Casimir bounds for Ni₁₅ as a tube of 5 stacked triangles

All 15 sites are Ni²⁺ (s = 1). H = Σ J Sᵢ·Sⱼ over 27 bonds (model values, cm⁻¹):
J = 20 on 7–10, 8–11, 9–12, 13–14, 13–15, 14–15
J = 12 on 1–2, 1–3, 2–3, 10–11, 10–12, 11–12
J = 4 on 1–4, 2–5, 3–6, 4–5, 4–6, 5–6, 7–8, 7–9, 8–9
J = −4 on 4–7, 5–8, 6–9, 10–13, 11–14, 12–15
Bound E₀, the lowest of its 1.4×10⁷ energies, by splitting H into solvable pieces.

Bounds are rounded outwards (lower ones down, upper ones up). Gaps, the slack and its shares come from the printed numbers.

If H is a sum of pieces, E₀ is at least the sum of their lowest eigenvalues. S(A) sums the spins on the sites A, so S(A)² = Σ s(s+1) + 2Σ Sᵢ·Sⱼ. Two such spins of sizes a and b, coupled to c (written a ⊗ b → c), have S(A)·S(B) = [c(c+1) − a(a+1) − b(b+1)]/2. Images are under the 6 symmetries generated by (2 3)(5 6)(8 9)(11 12)(14 15) and (1 2)(4 5)(7 8)(10 11)(13 14).

Minimizing each bond, E₀ ≥ −6×12×1×(1 + 1) − 9×4×1×(1 + 1) − 6×4×1×1 − 6×20×1×(1 + 1) = −480. That would need S₁·S(2,3,4) = −3×2 = −6, below its minimum −4.

A star is a site with some of its neighbours. A linear program shares the couplings among stars:
  2 S₁·S(2,3,4) ≥ −2×1×(3 + 1) = −8; likewise S₂·S(1,3,5) and S₃·S(1,2,6)
  2 S₄·S(1,5,6) ≥ −2×1×(3 + 1) = −8; likewise S₅·S(2,4,6) and S₆·S(3,4,5)
  2 S₇·S(8,9,10) ≥ −2×1×(3 + 1) = −8; likewise S₈·S(7,9,11) and S₉·S(7,8,12)
  6 S₁₀·S(7,11,12) ≥ −6×1×(3 + 1) = −24; likewise S₁₁·S(8,10,12) and S₁₂·S(9,10,11)
  4 S₁·S(2,3) ≥ −4×1×(2 + 1) = −12; likewise S₂·S(1,3) and S₃·S(1,2)
  10 S₁₃·S(14,15) ≥ −10×1×(2 + 1) = −30; likewise S₁₄·S(13,15) and S₁₅·S(13,14)
  −4 S₄·S₇ ≥ −4×1×1 = −4; likewise S₅·S₈ and S₆·S₉
  12 S₇·S₁₀ ≥ −12×1×(1 + 1) = −24; likewise S₈·S₁₁ and S₉·S₁₂
  −4 S₁₀·S₁₃ ≥ −4×1×1 = −4; likewise S₁₁·S₁₄ and S₁₂·S₁₅
Pairs in several pieces get their full J: 2×4 + 2×2 = 12 on 1–2; 2×2 = 4 on 1–4, 4–5, 7–8; 12 + 6 + 2 = 20 on 7–10; 2×6 = 12 on 10–11; 2×10 = 20 on 13–14 (and pairs equivalent by symmetry). So E₀ ≥ −3×8 − 3×8 − 3×8 − 3×24 − 3×12 − 3×30 − 3×4 − 3×24 − 3×4 = −366. No weights do better: ⟨Sᵢ·Sⱼ⟩ = −1.5 on 1–2, 4–5, 13–14; −1 on 1–4, 7–8, 10–11; 1 on 4–7, 10–13; −2 on 7–10 (and images) obeys all such inequalities at this energy. But it makes S(1,2,3)² = 6 + 2×(−3×1.5) = −3, below its minimum 0.

Adding triangles:
  2 S₇·S(8,9,10) ≥ −2×1×(3 + 1) = −8; likewise S₈·S(7,9,11) and S₉·S(7,8,12)
  6 S₁₀·S(7,11,12) ≥ −6×1×(3 + 1) = −24; likewise S₁₁·S(8,10,12) and S₁₂·S(9,10,11)
  6 S(1,2,3)² ≥ 0
  2 S₄·S(1,5) ≥ −2×1×(2 + 1) = −6; likewise S₄·S(1,6), S₅·S(2,4), S₅·S(2,6), S₆·S(3,4) and S₆·S(3,5)
  10 S(13,14,15)² ≥ 0
  −4 S₄·S₇ ≥ −4×1×1 = −4; likewise S₅·S₈ and S₆·S₉
  12 S₇·S₁₀ ≥ −12×1×(1 + 1) = −24; likewise S₈·S₁₁ and S₉·S₁₂
  −4 S₁₀·S₁₃ ≥ −4×1×1 = −4; likewise S₁₁·S₁₄ and S₁₂·S₁₅
Pairs in several pieces get their full J: 2×2 = 4 on 1–4, 4–5, 7–8; 12 + 6 + 2 = 20 on 7–10; 2×6 = 12 on 10–11 (and pairs equivalent by symmetry). Subtract the squares' s(s+1) terms, 48×2 = 96. So E₀ ≥ −3×8 − 3×24 − 6×6 − 3×4 − 3×24 − 3×4 − 96 = −324. Bicliques such as S(1,5)·S(2,4) gain nothing.

S(A)², S(B)² and S(A)·S(B) commute, so mixed pieces are solvable too, bonded or not:
  (12/7) S₇·S(8,9,10) + (2/7) S(8,9,10)² is least at 1 ⊗ 3 → 2: (12/7)×(−4) + (2/7)×12 = −24/7 [3 images]
  (36/7) S₁₀·S(7,11,12) + (6/7) S(7,11,12)² is least at 1 ⊗ 3 → 2: (36/7)×(−4) + (6/7)×12 = −72/7 [3 images]
  6 S(1,2,3)² ≥ 0
  2 S(4,5,6)² ≥ 0
  8 S₁₃·S(14,15) + 2 S(14,15)² is least at 1 ⊗ 2 → 1: 8×(−3) + 2×6 = −12 [3 images]
  4 S₁·S₄ ≥ −4×1×(1 + 1) = −8; likewise S₂·S₅ and S₃·S₆
  −4 S₄·S₇ ≥ −4×1×1 = −4; likewise S₅·S₈ and S₆·S₉
  (92/7) S₇·S₁₀ ≥ −(92/7)×1×(1 + 1) = −184/7; likewise S₈·S₁₁ and S₉·S₁₂
  −(16/7) S₇·S₁₁ ≥ −(16/7)×1×1 = −16/7; likewise S₇·S₁₂, S₈·S₁₀, S₈·S₁₂, S₉·S₁₀ and S₉·S₁₁
  −4 S₁₀·S₁₃ ≥ −4×1×1 = −4; likewise S₁₁·S₁₄ and S₁₂·S₁₅
Pairs in several pieces get their full J: 2×12/7 + 4/7 = 4 on 7–8; 92/7 + 36/7 + 12/7 = 20 on 7–10; 12/7 + 4/7 − 16/7 = 0 on 7–11; 2×36/7 + 12/7 = 12 on 10–11; 2×8 + 4 = 20 on 13–14 (and pairs equivalent by symmetry). Subtract the squares' s(s+1) terms, (324/7)×2 = 648/7. So E₀ ≥ −3×24/7 − 3×72/7 − 3×12 − 3×8 − 3×4 − 3×184/7 − 6×16/7 − 3×4 − 648/7 = −2172/7.

Any state's mean energy bounds E₀ from above. A collinear state with 2, 4, 6, 7, 9, 11, 14 down frustrates 1–3, 4–6, 7–9, 10–12, 13–15 and gives −5×20 − 4×12 − 13×4 + 2×4 + 2×12 + 20 = −148. In a coupled state Sᵢ acts as gᵢS(A) (projection theorem), with g = 1 at first. Joining A to B adds the energy K times the product S(A)·S(B), where K = Σ J gᵢgⱼ over the bonds between them:
  Align S(7,12) to 2: g = 1/2.
  Align S(9,10) to 2: g = 1/2.
  S₄ with S₆, 1 ⊗ 1 → 1: product (2 − 2 − 2)/2 = −1, K = 4, energy −4; g scales by 1/2 and 1/2.
  S₈ with S₁₁, 1 ⊗ 1 → 0: product (0 − 2 − 2)/2 = −2, K = 20, energy −40.
  S₁ with S₃, 1 ⊗ 1 → 1: product (2 − 2 − 2)/2 = −1, K = 12, energy −12; g scales by 1/2 and 1/2.
  S(1,3) with S₅, 1 ⊗ 1 → 2: product (6 − 2 − 2)/2 = 1, K = 0, energy 0; g scales by 1/2 and 1/2.
  S₁₄ with S₁₅, 1 ⊗ 1 → 1: product (2 − 2 − 2)/2 = −1, K = 20, energy −20; g scales by 1/2 and 1/2.
  S₂ with S(4,6), 1 ⊗ 1 → 2: product (6 − 2 − 2)/2 = 1, K = 0, energy 0; g scales by 1/2 and 1/2.
  S₁₃ with S(14,15), 1 ⊗ 1 → 0: product (0 − 2 − 2)/2 = −2, K = 2×20×(1/2) = 20, energy −40.
  S(7,12) with S(9,10), 2 ⊗ 2 → 0: product (0 − 6 − 6)/2 = −6, K = 4×(1/2)×(1/2) + 2×20×(1/2)×(1/2) + 12×(1/2)×(1/2) = 14, energy −84.
  S(1,3,5) with S(2,4,6), 2 ⊗ 2 → 0: product (0 − 6 − 6)/2 = −6, K = 2×12×(1/4)×(1/2) + 2×4×(1/4)×(1/4) + 4×(1/2)×(1/2) + 2×4×(1/4)×(1/2) = 5.5, energy −33.
So E₀ ≤ −4 − 2×40 − 12 − 20 − 84 − 33 = −233, with S = 0.

method | certified E₀ | relative gap to −256.38
27 bonds | ≥ −480.00 | 87%
+ 123 stars | ≥ −366.00 | 43%
+ 5 triangles | ≥ −324.00 | 26%
+ 12 bicliques | ≥ −324.00 | 26%
29 pieces as above | ≥ −310.29 | 21%
best mixed pieces found on pairs, ≤ 6 connected sites, stars or bicliques (0.2 s) | ≥ −291.91 | 14%
SDP, ⟨O†O⟩ ≥ 0 for O linear in the spins (25 moments, <0.1 s) | ≥ −348.01 | 36%
SDP, O quadratic (1035 moments, 1 s) | ≥ −261.55 | 2.0%
collinear | ≤ −148.00 | 42%
coupled | ≤ −233.00 | 9.1%
matrix-product state (80 multiplets kept, S = 0, 0.9 s) | ≤ −256.38 | 0

Uncertified ⟨Sᵢ·Sⱼ⟩, averaged over images, in the matrix-product state (coupled state in brackets): −0.856 (−0.833) on 1–2, −1.157 (−0.750) on 1–4, −0.825 (−0.833) on 4–5, 0.473 (0.000) on 4–7, −0.521 (−0.500) on 7–8, −1.796 (−1.667) on 7–10, −0.536 (−0.500) on 10–11, 0.317 (0.000) on 10–13, −0.983 (−1.000) on 13–14. The last split's slack, −256.38 + 310.29 = 53.91, divides among its pieces by how far their means in that state (from unrounded correlations) exceed their minima:
piece | mean | minimum | share with images
4 S₁·S₄ | −4.6 | −8 | 19%
−4 S₁₀·S₁₃ | −1.3 | −4 | 15%
(92/7) S₇·S₁₀ | −23.6 | −184/7 | 15%
−(16/7) S₇·S₁₁ | −1.04 | −16/7 | 14%
−4 S₄·S₇ | −1.9 | −4 | 12%
6 S(1,2,3)² | 5.2 | 0 | 10%
(36/7) S₁₀·S(7,11,12) + (6/7) S(7,11,12)² | −9.0 | −72/7 | 7%
2 S(4,5,6)² | 2.1 | 0 | 4%
(12/7) S₇·S(8,9,10) + (2/7) S(8,9,10)² | −2.93 | −24/7 | 3%
8 S₁₃·S(14,15) + 2 S(14,15)² | −11.66 | −12 | 2%
Rounding makes the shares total 101%.